Octupole sum rules for the m = 1 state of planar hydrogen, and the bounds that they give

In atomic units and the continuum, H = −½∇² − 1/r in the plane, and ψ is its nodeless state with m = 1, of energy E = −2/9. The operator W = (x + iy)³ raises its angular momentum by 3. Let w be the weights of the normalized Wψ on the levels of H, continuum included, and ω their energies above E, in units of 2|E|. From the sums t_k = Σw/ωᵏ, bound this channel's mean excitation energy I, defined by t₋₁ ln I = Σwω ln ω; and X = Σww′/(ω + ω′), this channel's dispersion sum for two such systems. Bounds are rounded outwards. Widths are taken from the printed bounds; other table entries, intermediate steps and diagnostics use unrounded values.

With s = 2r/3, the reduced radial function of Wψ is g = s^(9/2) e⁻ˢ, with the moments ⟨s⁻²⟩ = 1/18, ⟨s⁻¹⟩ = 2/9, ⟨s⟩ = 5, ⟨s²⟩ = 55/2 and ⟨s³⟩ = 165. In its channel, K = (H − E)/(2|E|) acts as K sʲg = [(j + 3)sʲ⁻¹ − ½j(j + 8)sʲ⁻²]g. Its lowest levels are ω₁ = ½(1 − (1/3)²) = 4/9 and ω₂ = ½(1 − (3/11)²) = 56/121, and the continuum starts at ½. Since Kg = 3g/s, t₋₁ = 2/3 and t₋₂ = 1/2.

Inverse powers stay polynomial (Dalgarno–Lewis). Matching from the top power down gives K⁻¹g = (3/8 + s/4)g, K⁻²g = (21/64 + 7s/32 + s²/20)g and K⁻³g = (999/2560 + 333s/1280 + 57s²/800 + s³/120)g. So t₁ = 3/8 + 5/4 = 13/8, t₂ = ‖K⁻¹g‖²/‖g‖² = 9/64 + 15/16 + 55/32 = 179/64, and likewise t₃ = 2573/512, t₄ = 191167/20480 and t₅ = 14581189/819200. All sums to t₁₈ take 28 ms in exact arithmetic. They are moments in u = 1/ω, which lies between 0 and 9/4. Gauss's rule with k free nodes matches 2k moments, and Radau's, with one more node fixed, matches 2k + 1. If a function's next derivative keeps one sign, so does the error of either.

For I, −ln u has positive even derivatives, so Gauss's rule for the weights wω is too low. Those of −u ln u are negative, so the rule for wω² is too high. One node each gives t₋₁/t₀ = 2/3 ≤ I ≤ t₋₂/t₋₁ = 3/4. Two nodes are the roots of 15/8 − 23u/8 + u² and of 3/2 − 21u/8 + u². They put 0.2857 at 1.000 and 0.3810 at 1.875 in the first case, and 0.2390 at 0.8406 and 0.2610 at 1.784 in the second.
k | last sum used | lower | upper | width/I
1 | t₀ | 0.666 | 0.750 | 12%
2 | t₂ | 0.6982 | 0.7031 | 0.70%
3 | t₄ | 0.70086 | 0.70158 | 0.10%
4 | t₆ | 0.70126 | 0.70142 | 0.023%
5 | t₈ | 0.701347 | 0.701389 | 0.0060%
6 | t₁₀ | 0.701369 | 0.701383 | 0.0020%
The closed-form spectrum gives I = 0.701380 to six digits (uncertified).

For X, the kernel uu′/(u + u′) has negative even derivatives in each variable, so Gauss's rule for w is too high. That for wω, with the kernel u²u′²/(u + u′), is too low. One node each gives 1/(2t₋₁) = 3/4 ≤ X ≤ t₁/2 = 13/16. Two nodes for w are the roots of 11/5 − 123u/40 + u², with 0.3919 at 1.133 and 0.6081 at 1.942. So X ≤ 0.3919²×0.56632 + 2×0.3919×0.6081×0.71545 + 0.6081²×0.97118 ≈ 0.788. For wω they are 0.2857 at 1.000 and 0.3810 at 1.875.
k | last sum used | lower | upper | width/X
1 | t₁ | 0.750 | 0.813 | 8.0%
2 | t₃ | 0.7853 | 0.7871 | 0.23%
3 | t₅ | 0.786392 | 0.786456 | 0.0081%
4 | t₇ | 0.7864307 | 0.7864336 | 0.00037%
5 | t₉ | 0.78643243 | 0.78643258 | 1.9×10⁻⁵%
The closed-form spectrum gives X = 0.786433 to six digits (uncertified).